Moments of a positive wave function for a quartic-plus-sextic potential on the line

(a) A particle on the line has H = −d²/dx² + V with V = x⁶ − 4x⁴ (ħ²/2m = 1). E₀ is its lowest energy. Enclose E₀ by the method of Handy and Bessis, with no trial state.
(b) As in (a), with V = 4x⁶ − 8x⁴.

Bounds are rounded outwards (lower ones down, upper ones up). Gaps and percentages come from the rounded numbers as printed.

(a) The ground state has no node, so work among even states. By symmetry all formulas are written for x > 0.

The lowest eigenfunction ψ is positive, so μₙ = (x²ⁿ e^(x² − x⁴/4), ψ) are moments of a positive measure; set μ₀ = 1. Moving H onto the test function gives Eμₙ = (H(x²ⁿ e^(x² − x⁴/4)), ψ), which fixes each next moment.

Eμ₀ = −2μ₀ − μ₁ gives μ₁ = −E − 2. Now μ₁ ≥ 0, that is E ≤ −2.

Eμ₁ = −2μ₀ − 10μ₁ + 3μ₂ gives μ₂ = (−E² − 12E − 18)/3. By Cauchy–Schwarz, μ₀μ₂ − μ₁² ≥ 0, that is −2E² − 12E − 15 ≥ 0. Its real zeros are near −4.2247 and −1.78. It is negative for E ≤ −4.23, so E₀ > −4.23.

Eμ₂ = −12μ₁ − 18μ₂ + 7μ₃ gives μ₃ = (−E³ − 30E² − 270E − 396)/21. By Cauchy–Schwarz, μ₁μ₃ − μ₂² ≥ 0, that is −2E⁴ − 36E³ − 135E² − 108E + 54 ≥ 0. Its real zeros are near −13.2, −3.3296, −1.80 and 0.341. It is negative on [−3.32, −2], so E₀ < −3.32.

So −4.23 ≤ E₀ ≤ −3.32, a gap of 16% of the zero-point energy (5.60). Numerically (uncertified) E₀ ≈ −3.879. On the same scale the lower bound misses it by 6.3%, and the upper bounds −2.00 and −3.32 by 34% and 10%.

(b) The lowest eigenfunction ψ is positive, so μₙ = (x²ⁿ e^(x² − x⁴/2), ψ) are moments of a positive measure; set μ₀ = 1. Moving H onto the test function gives Eμₙ = (H(x²ⁿ e^(x² − x⁴/2)), ψ), which fixes each next moment.

Eμ₀ = 2μ₁ − 2μ₀ gives μ₁ = (E + 2)/2. Now μ₁ ≥ 0, that is E ≥ −2.

Eμ₁ = −2μ₀ − 10μ₁ + 10μ₂ gives μ₂ = (E² + 12E + 24)/20. By Cauchy–Schwarz, μ₀μ₂ − μ₁² ≥ 0, that is −E² − 2E + 1 ≥ 0. Its real zeros are near −2.41 and 0.4142. It is negative for E ≥ 0.42, so E₀ < 0.42.

Eμ₂ = −12μ₁ − 18μ₂ + 18μ₃ gives μ₃ = (E³ + 30E² + 360E + 672)/360. By Cauchy–Schwarz, μ₁μ₃ − μ₂² ≥ 0, that is −E⁴ − 14E³ + 93E² + 444E + 384 ≥ 0. Its real zeros are near −17.9, −2.32, −1.2449 and 7.44. It is negative on [−2, −1.25], so E₀ > −1.25.

So −1.25 ≤ E₀ ≤ 0.42, a gap of 40% of the zero-point energy (4.18). Numerically (uncertified) E₀ ≈ −0.557. On the same scale the lower bounds −2.00 and −1.25 miss it by 35% and 17%, and the upper by 23%.